Which solvable potential comes closest to the exponential well?

In the continuum in three dimensions, H = −∇² + V(r) (ħ = 1, mass ½), with V(r) = −60e^(−r). With n radial nodes, bound the levels (n = 0, ℓ = 0), (n = 0, ℓ = 1), (n = 0, ℓ = 2) and (n = 1, ℓ = 1) by pointwise comparison with solvable potentials. Errors, in brackets, are relative to the binding energy.

Bounds are rounded outwards (lower ones down, upper ones up). Errors and the gap come from the printed numbers.

Let U be V plus the centrifugal term. If U − W ≥ c everywhere, min–max puts each level above c plus W's level, and U − W ≤ c puts it below. Each c is proved in interval arithmetic, for rounded parameters. Only some of the forms tried are listed. On each side the last is the best, leaving aside any that barely improves on a simpler one. Errors are measured from the middle of the node count's interval.

For n = 0, ℓ = 0, U = −60e^(−r), and a validated node count gives −29.768 < E < −29.767.
- The Coulomb form, W = s(s − 1)/r² − b/r, has the level −b²/(2n + 2s)². With s = 1 and b = 5.47: W = −5.47/r and U − W ≥ −26.67, tightest at r ≈ 0.36. Adding −(5.47/2)² ≈ −7.48 gives E ≥ −34.2 (15%).
- The Pöschl–Teller form, W = α²s(s − 1)/sinh²(αr) − α²b(b + 1) sech²(αr), has the level −α²(b − s − 2n)² if b > s + 2n. With α = 1.7, s = 0.94 and b = 2.81: W = −0.162996/sinh²(1.7r) − 30.940629 sech²(1.7r) and U − W ≥ −20.229, tightest at r ≈ 0.17 and 0.62. Adding −(1.7·1.87)² ≈ −10.106 gives E ≥ −30.34 (1.9%).
- From below, the search found no gain from moving s away from 1 in the Coulomb form.
- The oscillator form, W = s(s − 1)/r² + b²r², has the level b(4n + 2s + 1). With s = 1 and b = 6.09: W = 37.0881r² and U − W ≤ −45.66, tightest at r ≈ 0.49. Adding 6.09·3 ≈ 18.27 gives E ≤ −27.3 (8.3%).
- Pöschl–Teller, with α = 1.1, s = 1 and b = 5.85: W = −48.487725 sech²(1.1r) and U − W ≤ 0.06, tightest at r ≈ 0.45 and ∞. Adding −(1.1·4.85)² ≈ −28.46 gives E ≤ −28.4 (4.6%).
- The trigonometric Rosen–Morse form, W = s(s − 1)α²/sin²(αr) − bα cot(αr), has the level −b²/(2n + 2s)² + α²(n + s)² inside a wall at π/α. With α = 2.2, s = 1.36 and b = 6.52: W = 2.369664/sin²(2.2r) − 14.344 cot(2.2r) and U − W ≤ −31.7, tightest at r ≈ 0.19 and 0.67. Adding 2.992² − (6.52/2.72)² ≈ 3.21 gives E ≤ −28.4 (4.6%).
- From above, the search found no gain from moving s away from 1 in the oscillator form.
The gap is 6.5%. This is how far the two best curves lie from U:
r | 0.12 | 0.25 | 0.45 | 0.71 | 1
probability inside r | 2% | 15% | 50% | 85% | 98%
Pöschl–Teller, below | 0.56 | 0.31 | 0.31 | 0.13 | 2.05
trigonometric Rosen–Morse, above | 3.25 | 0.31 | 0.53 | 0.04 | 4.44

For n = 0, ℓ = 1, U = −60e^(−r) + 2/r², and a validated node count gives −19.320 < E < −19.319.
- Coulomb, with s = 2 and b = 12.8: W = 2/r² − 12.8/r and U − W ≥ −11.64, tightest at r ≈ 0.63. Adding −(12.8/4)² ≈ −10.24 gives E ≥ −21.9 (13%).
- Pöschl–Teller, with α = 1.1, s = 1.82 and b = 4.73: W = 1.805804/sinh²(1.1r) − 32.794509 sech²(1.1r) and U − W ≥ −9.307, tightest at r ≈ 0.41 and 0.99. Adding −(1.1·2.91)² ≈ −10.246 gives E ≥ −19.56 (1.2%).
- Kratzer, with s = 3.65 and b = 38: W = 9.6725/r² − 38/r and U − W ≤ 9.13, tightest at r ≈ 0.57 and 2.4. Adding −(38/7.3)² ≈ −27.10 gives E ≤ −17.9 (7.3%).
- Pöschl–Teller, with α = 0.9, s = 2 and b = 6.77: W = 1.62/sinh²(0.9r) − 42.608349 sech²(0.9r) and U − W ≤ 0.045, tightest at r ≈ 0.71 and 9.4. Adding −(0.9·4.77)² ≈ −18.430 gives E ≤ −18.38 (4.9%).
- Trigonometric Rosen–Morse, with α = 1.1, s = 2.64 and b = 16.8: W = 5.238816/sin²(1.1r) − 18.48 cot(1.1r) and U − W ≤ −17.262, tightest at r ≈ 0.99. Adding 2.904² − (16.8/5.28)² ≈ −1.691 gives E ≤ −18.95 (1.9%).

For n = 0, ℓ = 2, U = −60e^(−r) + 6/r², and a validated node count gives −11.741 < E < −11.740.
- Coulomb, with s = 3 and b = 19.9: W = 6/r² − 19.9/r and U − W ≥ −2.29, tightest at r ≈ 0.90. Adding −(19.9/6)² ≈ −11.00 gives E ≥ −13.3 (13%).
- Pöschl–Teller, with α = 0.89, s = 2.7 and b = 5.74: W = 3.635739/sinh²(0.89r) − 30.64444796 sech²(0.89r) and U − W ≥ −4.544, tightest at r ≈ 0.64 and 1.3. Adding −(0.89·3.04)² ≈ −7.320 gives E ≥ −11.87 (1.1%).
- Pöschl–Teller, with α = 0.8, s = 3 and b = 7.18: W = 3.84/sinh²(0.8r) − 37.588736 sech²(0.8r) and U − W ≤ 0.083, tightest at r ≈ 0.97 and 7.7. Adding −(0.8·4.18)² ≈ −11.182 gives E ≤ −11.09 (5.5%).
- Kratzer, with s = 4.57 and b = 43.2: W = 16.3149/r² − 43.2/r and U − W ≤ 10.927, tightest at r ≈ 0.78 and 1.9. Adding −(43.2/9.14)² ≈ −22.340 gives E ≤ −11.41 (2.8%).
- Trigonometric Rosen–Morse, with α = 0.6, s = 3.96 and b = 29.3: W = 4.219776/sin²(0.6r) − 17.58 cot(0.6r) and U − W ≤ −3.546, tightest at r ≈ 0.64 and 1.3. Adding 2.376² − (29.3/7.92)² ≈ −8.041 gives E ≤ −11.58 (1.4%).

For n = 1, ℓ = 1, U = −60e^(−r) + 2/r², and a validated node count gives −8.676 < E < −8.675.
- Coulomb, with s = 2 and b = 19.8: W = 2/r² − 19.8/r and U − W ≥ −2.395, tightest at r ≈ 0.90. Adding −(19.8/6)² ≈ −10.890 gives E ≥ −13.29 (53%).
- Pöschl–Teller, with α = 0.91, s = 1.78 and b = 6.09: W = 1.14973404/sinh²(0.91r) − 35.75578461 sech²(0.91r) and U − W ≥ −4.627, tightest at r ≈ 0.39 and 1.5. Adding −(0.91·2.31)² ≈ −4.419 gives E ≥ −9.05 (4.3%).
- Pöschl–Teller, with α = 0.74, s = 2 and b = 7.61: W = 1.0952/sinh²(0.74r) − 35.87990196 sech²(0.74r) and U − W ≤ 0.041, tightest at r ≈ 1.1 and 9.4. Adding −(0.74·3.61)² ≈ −7.136 gives E ≤ −7.09 (18%).
- Kratzer, with s = 3.69 and b = 38.5: W = 9.9261/r² − 38.5/r and U − W ≤ 9.226, tightest at r ≈ 0.59 and 2.3. Adding −(38.5/9.38)² ≈ −16.847 gives E ≤ −7.62 (12%).
- Trigonometric Rosen–Morse, with α = 0.64, s = 2.94 and b = 24.1: W = 2.33619456/sin²(0.64r) − 15.424 cot(0.64r) and U − W ≤ −5.144, tightest at r ≈ 1.6. Adding 2.5216² − (24.1/7.88)² ≈ −2.995 gives E ≤ −8.13 (6.3%).

By these comparisons, the step from (n = 0, ℓ = 2) up to (n = 1, ℓ = 1) is between 2.5 and 3.8, which proves their order.